Temple's bound for an excited level of He₂H₆⁹⁺ as a piece of the simple cubic lattice

Nuclei 1–8, of charges 1, 1, 1, 2, 2, 1, 1, 1, are fixed at (0,0,0), (0,2,1), (1,0,0), (1,1,0), (1,1,1), (1,2,1), (2,0,0) and (2,2,1). An electron in ℝ³, at distances r₁, …, r₈ from them, has H = −½Δ − 1/r₁ − 1/r₂ − 1/r₃ − 2/r₄ − 2/r₅ − 1/r₆ − 1/r₇ − 1/r₈ in atomic units. We enclose the lowest level E that transforms like y under C₂h, about the centroid, from a trial function's mean ⟨H⟩ and variance σ².

Bounds are rounded outwards (lower ones down, upper ones up), and gaps come from the printed numbers. Each basis's ⟨H⟩ and Eckart's numerator are rounded up, and ρ and Eckart's denominator down.

The point group C₂h makes the sites within {1,2,7,8}, {3,6} and {4,5} equivalent. The distances, which the sums use unrounded, are
site | to 1 | to 2 | to 3 | to 4 | to 5 | to 6 | to 7 | to 8 | others' charge/distance, summed
1 | 0 | 2.24 | 1 | 1.41 | 1.73 | 2.45 | 2 | 3 | 5.26
3 | 1 | 2.45 | 0 | 1 | 1.41 | 2.24 | 1 | 2.45 | 6.68
4 | 1.41 | 1.73 | 1 | 0 | 1 | 1.41 | 1.41 | 1.73 | 6.28

All trial functions below have E's symmetry. If ρ is at most the next level of that symmetry, then ⟨(H−E)(H−ρ)⟩ ≥ 0, so E ≥ ⟨H⟩ − σ²/(ρ − ⟨H⟩) once ⟨H⟩ < ρ. Birman–Schwinger with N Sturmian shells on each of the 8 sites and a bounded tail certifies these floors under the first three such levels:
N | lowest | second | third | time
2 | −10.7 | −8.65 | −7.80 | 20 ms
4 | −7.38 | −6.40 | −4.54 | 20 ms
6 | −7.06 | −6.15 | −4.09 | 60 ms
8 | −7.01 | −6.11 | −4.01 | 0.2 s
12 | −6.981 | −6.093 | −3.985 | 2.7 s
So take ρ = −6.1.

As a first trial function u, add up
e^(−3rᵢ²) for i = 1,7, and its negative for i = 2,8;
e^(−0.6rᵢ²) + 4e^(−3rᵢ²) + e^(−20rᵢ²) for i = 3, and its negative for i = 6;
3e^(−0.6rᵢ²) + 10e^(−3rᵢ²) + 4e^(−20rᵢ²) for i = 4, and its negative for i = 5.
With T = −½Δ and V = T − H, normalized u has ⟨T⟩ = 3.380, ⟨V⟩ = 10.200, ‖Tu‖² = 26.90, 2⟨Tu,Vu⟩ = 99.52 and ⟨V²⟩ = 123.97. So ⟨H⟩ is in [−6.821, −6.820] and σ² = ‖Hu‖² − ⟨H⟩² ≈ 26.90 − 99.52 + 123.97 − 46.52, from unrounded integrals, is at most 4.84, which gives E ≥ −6.821 − 4.84/0.72 ≥ −13.6.

Now give each site Gaussians with exponents 0.06×2.5ʲ, j = 0–32 for s, 0–16 for p, 0–7 for d and 2–5 for f, and keep their combinations of that symmetry; the interval integrals take 26 s. Temple uses the Ritz vector, and Lehmann's bound is Temple's maximized over the basis, which grows in j or in angular momentum, whichever gives the smaller σ². The split is the percentage of σ² within 0.05 of a site, from 0.05 to 0.5, and beyond 0.5 (uncertified).
basis | size | ⟨H⟩ | σ² ≤ | split | Temple | Lehmann | its gap/(−E)
s, j≤4 | 15 | −6.766 | 5.79 | 39/51/10 | −15.46 | −13.23 | 93%
s, j≤7 | 24 | −6.890 | 3.51 | 79/15/6 | −11.34 | −10.14 | 47%
s, j≤11 | 36 | −6.894 | 0.975 | 62/17/21 | −8.13 | −8.00 | 16%
s, j≤16 | 51 | −6.894 | 0.438 | 15/38/47 | −7.45 | −7.28 | 5.5%
sp, j≤16 | 170 | −6.9689 | 0.0721 | 75/11/14 | −7.052 | −7.045 | 1.1%
sp, j≤21 | 185 | −6.9689 | 0.0250 | 29/31/40 | −6.998 | −6.992 | 0.33%
spd, j≤21 | 273 | −6.96980 | 0.00622 | 90/4/6 | −6.9770 | −6.9758 | 0.086%
spd, j≤26 | 288 | −6.96980 | 0.00124 | 48/20/32 | −6.9713 | −6.9711 | 0.019%
spdf, j≤26 | 348 | −6.969826 | 0.000639 | 88/5/7 | −6.97057 | −6.97053 | 0.010%
spdf, j≤32 | 366 | −6.969826 | 0.000118 | 33/28/39 | −6.96997 | −6.96995 | 0.0018%
In the last row Temple's bound is 0.000118/0.870 ≈ 0.00014 under ⟨H⟩, and beats the Sturmian floor −6.981.

Raising the top exponent from 1.3×10⁹ to 3.3×10¹¹ divides σ² by 5.4 and lifts Temple's bound by 0.00060, while the unrounded ⟨H⟩ moves by less than 10⁻⁹. A missing cusp costs variance in proportion to (charge × ψ)² at the site. The best ψ has |ψ| = 0.19 at {1,2,7,8}, |ψ| = 0.53 at {3,6} and |ψ| = 1.2 at {4,5}, which, counting every site, predicts shares of 1%, 5% and 94%; within 0.05 of the sites, the row spd, j≤21 has 1%, 5% and 94%. In the row s, j≤16, Lehmann's vector cuts Temple's error, measured from −6.969826, 1.5-fold although only 85% of it is the wanted state; 15% is the last row's second Ritz state, at −6.09.

Leaving out some of the 366 functions moves the two unrounded bounds as follows:
left out | ⟨H⟩ rises by | Lehmann falls by
j>11 | 1.4×10⁻⁵ | 0.20
exponents up to 0.15 | 1.6×10⁻⁷ | 8.6×10⁻⁷
p | 0.0018 | 0.032
d | 0.00045 | 0.0085
f | 1.9×10⁻⁵ | 0.00052
those on {1,2,7,8} | 0.0036 | 0.016
those on {3,6} | 0.0085 | 0.034
those on {4,5} | 0.17 | 0.51

The second level's floor from N = 2, −8.65, is under E itself and can't serve as ρ. With ρ = −6.4 from N = 4, Temple's last gap would be 0.00021 in place of 0.00014. Lehmann's method with two levels under ρ = −3.99 gives E ≥ −6.96987. Its floor for the second level of this symmetry, with the second Ritz value, puts that level in [−6.085290, −6.085238], which is [0.884536, 0.884632] above E. By Eckart's inequality, at most (⟨H⟩ − E)/(ρ − E) ≤ 4.4×10⁻⁵/0.869 ≤ 5.1×10⁻⁵ of the last Ritz vector's squared norm lies outside the true state. Altogether −6.96987 ≤ E ≤ −6.969826.